A quantum Hall bilayer at total filling 1/4 of bilayer graphene's N = 2 Landau level, with bare Coulomb repulsion

Spin-polarized electrons, half in each of two infinite planes, are confined to bilayer graphene's N = 2 Landau level, at total filling ν = 1/4, with no tunnelling. Lengths are in magnetic lengths ℓ, and energies in e²/ℓ. The pair potential is v(r) = 1/r, with transform v̂(k) = 2π/k. The level's form factor is F = 1 − (1/2)x + (1/16)x², with x = k². Between the layers it is v_o = v(√(r² + d²)), for separations d = 0.3, 0.8 and 2. We bound ε, the least interaction energy per particle less the uniform mean field, in this projected model.

Bounds are rounded outwards: lower ones and their terms down, and upper ones (the trial states' energies) up. Gaps and percentages come from the printed numbers.

A particle has on average aₘ ≥ 0 partners of relative angular momentum m in its own layer, and bₘ ≥ 0 in the other. The guiding centres Rⱼ have three nonnegative structure factors s = ⟨|Σⱼσⱼ exp(ik·Rⱼ)|²⟩/N, averaged over angles. In s₊, σ = 1 and the mean density's peak is removed; in s₋, σ = ±1 by layer; and in sₓ, σ flips the layer. With [f] = ∫s f exp(−x/2) dx, x = k² and Laguerre's Lₘ(x),

aₘ = 1/4 − 2(−1)ᵐ + ([Lₘ]₊ + [Lₘ]₋)/2, bₘ = 1/4 + ([Lₘ]₊ − [Lₘ]₋)/2, [Lₘ]ₓ = (−1)ᵐ(2 − bₘ).

The last relation holds because swapping a pair's labels is, by the statistics, swapping its positions. Likewise aₘ = 0 for even m. With U_± = F²(v̂ ± v̂_o)/(8π), ε = ε₀ + ([U₊]₊ + [U₋]₋)/2, where ε₀ = −½∫(U₊ + U₋) exp(−x/2) dx = −0.37453, rounded down. Since s ≥ 0, any W ≤ U has [W] ≤ [U], and any Y ≥ 0 has [Y] ≥ 0. A certificate is a W whose moment the constraints bound from below. Interval arithmetic proves each inequality for all x > 0.

d = 0.3.
W₊ = 0.13475L₀ + 0.0751L₁ + 0.0437L₂ + 0.0107L₃ + 0.012L₄ + 0.00205L₅ = 0.2783 − 0.25285x + 0.1683x²/2 − 0.0792x³/6 + 0.02225x⁴/24 − 0.00205x⁵/120 ≤ U₊
W₋ = (1/32)L₀ + 0.0175L₁ + 0.0121L₂ + 0.0019L₃ + 0.0051L₄ + 0.00065L₅ = 0.0685 − 0.07105x + 0.0549x²/2 − 0.0288x³/6 + 0.00835x⁴/24 − 0.00065x⁵/120 ≤ U₋
Y = 0.0001L₀ ≥ 0

x | 0.5 | 0.8 | 1.9 | 2.5 | 4.6 | 6.6 | 9.5 | 12.6
U₊ | 0.3749 | 0.2020 | 0.0229 | 0.0051 | 0.0001 | 0.0254 | 0.4049 | 2.024
W₊ | 0.1713 | 0.1235 | 0.0228 | 0.0004 | −0.0091 | 0.0253 | 0.3827 | 1.989
U₋ | 0.0396 | 0.0269 | 0.0047 | 0.0012 | 0.00003 | 0.0093 | 0.1749 | 0.9861
W₋ | 0.0393 | 0.0269 | 0.0041 | 0.0005 | −0.0001 | 0.0076 | 0.1702 | 0.9784
Y | 0.0001 | 0.0001 | 0.0001 | 0.0001 | 0.0001 | 0.0001 | 0.0001 | 0.0001

So [W₊]₊ + [W₋]₋ − [Y]ₓ = 0.2618 − 0.5566ν + 0.1036b₀ + 0.0926a₁ + 0.0576b₁ + 0.0316b₂ + 0.0126a₃ + 0.0088b₃ + 0.0069b₄ + 0.0027a₅ + 0.0014b₅, and ε ≥ −0.37453 + 0.06132 = −0.31321.

d = 0.8.
W₊ = 0.11465L₀ + 0.06445L₁ + 0.03755L₂ + 0.01035L₃ + 0.0104L₄ + 0.00195L₅ = 0.23935 − 0.22195x + 0.1505x²/2 − 0.07145x³/6 + 0.02015x⁴/24 − 0.00195x⁵/120 ≤ U₊
W₋ = 0.06865L₀ + 0.04085L₁ + 0.02635L₂ + 0.00785L₃ + 0.0096L₄ + 0.00205L₅ = 0.15535 − 0.16575x + 0.128x²/2 − 0.06675x³/6 + 0.01985x⁴/24 − 0.00205x⁵/120 ≤ U₋
Y = 0.0002L₀ − 0.0001L₁ + 0.0001L₂ − 0.0001L₃ + 0.0001L₄ − 0.0001L₅ = 0.0001 + 0.0003x − 0.0006x²/2 + 0.0007x³/6 − 0.0004x⁴/24 + 0.0001x⁵/120 ≥ 0

x | 0.5 | 0.9 | 1.8 | 2.5 | 4.8 | 6.3 | 9.5 | 13.2
U₊ | 0.3250 | 0.1396 | 0.0229 | 0.0040 | 0.0002 | 0.0123 | 0.3146 | 2.031
W₊ | 0.1458 | 0.0924 | 0.0227 | −0.0001 | −0.0049 | 0.0114 | 0.2933 | 2.010
U₋ | 0.0895 | 0.0506 | 0.0112 | 0.0022 | 0.0002 | 0.0094 | 0.2653 | 1.820
W₋ | 0.0871 | 0.0504 | 0.0078 | −0.0022 | −0.0005 | 0.0029 | 0.2332 | 1.795
Y | 0.0002 | 0.0002 | 0.0002 | 0.0002 | 0.0008 | 0.0013 | 0.0046 | 0.0481

So [W₊]₊ + [W₋]₋ − [Y]ₓ = 0.278 − 0.4787ν + 0.0462b₀ + 0.1053a₁ + 0.0237b₁ + 0.0113b₂ + 0.0182a₃ + 0.0026b₃ + 0.0009b₄ + 0.004a₅, and ε ≥ −0.37453 + 0.07916 = −0.29537.

d = 2.
W₊ = 0.1205L₀ + 0.071L₁ + 0.0425L₂ + 0.0155L₃ + 0.013L₄ + 0.0035L₅ = 0.266 − 0.272x + 0.202x²/2 − 0.1025x³/6 + 0.0305x⁴/24 − 0.0035x⁵/120 ≤ U₊
W₋ = 0.1095L₀ + 0.068L₁ + 0.0425L₂ + 0.0155L₃ + 0.013L₄ + 0.0035L₅ = 0.252 − 0.269x + 0.202x²/2 − 0.1025x³/6 + 0.0305x⁴/24 − 0.0035x⁵/120 ≤ U₋

x | 0.5 | 1 | 1.5 | 2 | 2.7 | 5 | 5.2 | 9.1
U₊ | 0.2576 | 0.0898 | 0.0338 | 0.0117 | 0.0018 | 0.0004 | 0.0009 | 0.2195
W₊ | 0.1532 | 0.0792 | 0.0338 | 0.0087 | −0.0050 | −0.0013 | −0.0011 | 0.1757
U₋ | 0.1569 | 0.0684 | 0.0285 | 0.0104 | 0.0016 | 0.0004 | 0.0009 | 0.2185
W₋ | 0.1407 | 0.0682 | 0.0243 | 0.0007 | −0.0109 | −0.0003 | 0.0005 | 0.1890

So [W₊]₊ + [W₋]₋ = 0.328 − 0.532ν + 0.011b₀ + 0.139a₁ + 0.003b₁ + 0.031a₃ + 0.007a₅, and ε ≥ −0.37453 + 0.09750 = −0.27703.

Upper bounds come from Hartree–Fock states. In a coherent one every electron is in the layers' even superposition, and in a staggered one each layer has its own shifted copy of the pattern. Each crystal starts as named and is iterated towards self-consistency, which changes its pattern where marked. One crystal that converged poorly is left out.

State | d = 0.3 | d = 0.8 | d = 2
coherent uniform occupation | −0.0862 | −0.0786 | −0.0684
coherent stripes | −0.2512 (period 5) | −0.2340 (period 5.1) | −0.2061 (period 5.1)
coherent triangular Wigner crystal | −0.2851 | −0.2644 | −0.2316
coherent triangular crystal of 2-particle bubbles | −0.2356 | −0.2229 | −0.1990
coherent triangular crystal of 4-particle bubbles | −0.2647 (relaxed to another pattern) | −0.2458 (relaxed to another pattern) | −0.1148
staggered stripes | −0.2476 (period 9.7) | −0.2283 (period 8.8) | −0.2118 (period 6.7)
staggered triangular Wigner crystal | −0.2697 | −0.2617 | −0.2527
staggered square Wigner crystal | −0.2834 | −0.2705 | −0.2549
staggered square crystal of 2-particle bubbles | −0.2231 | −0.2011 | −0.1654
coherent triangular crystal of 3-particle bubbles | – | −0.1706 | −0.1578

Optimized lower bounds follow, first from the pair constraints up to a given m, and last with one group of them left out.

Constraints | d = 0.3 | d = 0.8 | d = 2 | Time
s ≥ 0 alone | −0.3746 | −0.3746 | −0.3746 | –
m ≤ 1 | −0.3685 | −0.3659 | −0.3649 | 0.08 s
m ≤ 3 | −0.3378 | −0.3269 | −0.3186 | 0.1 s
m ≤ 5 | −0.3129 | −0.2940 | −0.2759 | 0.2 s
m ≤ 7 | −0.3125 | −0.2919 | −0.2690 | 0.2 s
m ≤ 11 | −0.3123 | −0.2918 | −0.2674 | 0.4 s
m ≤ 15 | −0.3120 | −0.2915 | −0.2673 | 0.5 s
m ≤ 19 | −0.3118 | −0.2912 | −0.2672 | 0.6 s
m ≤ 19 without the statistics' zeros | −0.3118 | −0.2912 | −0.2673 | –
m ≤ 18 without aₘ ≥ 0 | −0.3708 | −0.3706 | −0.3705 | –
m ≤ 19 without bₘ ≥ 0 | −0.3337 | −0.3001 | −0.2700 | –
m ≤ 19 without sₓ ≥ 0 | −0.3118 | −0.2912 | −0.2672 | –

With gaps relative to the best trial energy:
At d = 0.3, −0.3118 ≤ ε ≤ −0.2851 (9.4%).
At d = 0.8, −0.2912 ≤ ε ≤ −0.2705 (7.7%).
At d = 2, −0.2672 ≤ ε ≤ −0.2549 (4.8%).

The first amplitudes at the relaxations' optima are uncertified, and 0 means under 0.0005.

m | 0 | 1 | 2 | 3 | 4 | 5 | 6 | 7
pseudopotential Vₘ in a layer | 0.611 | 0.471 | 0.386 | 0.303 | 0.276 | 0.235 | 0.211 | 0.194
d = 0.3, Vₘ across | 0.547 | 0.435 | 0.360 | 0.298 | 0.265 | 0.233 | 0.210 | 0.194
d = 0.3, aₘ | 0 | 0 | 0 | 0 | 0 | 0 | 0 | 1.37
d = 0.3, bₘ | 0 | 0 | 0 | 0 | 0 | 0 | 1.32 | 3.33
d = 0.8, Vₘ across | 0.461 | 0.382 | 0.325 | 0.281 | 0.250 | 0.225 | 0.206 | 0.190
d = 0.8, aₘ | 0 | 0 | 0 | 0 | 0 | 0 | 0 | 0
d = 0.8, bₘ | 0 | 0 | 0 | 0 | 0 | 0 | 2.87 | 1.59
d = 2, Vₘ across | 0.325 | 0.288 | 0.259 | 0.235 | 0.216 | 0.200 | 0.187 | 0.176
d = 2, aₘ | 0 | 0 | 0 | 0 | 0 | 0 | 0 | 0
d = 2, bₘ | 0 | 0 | 0 | 0 | 0 | 0.41 | 3.61 | 0.11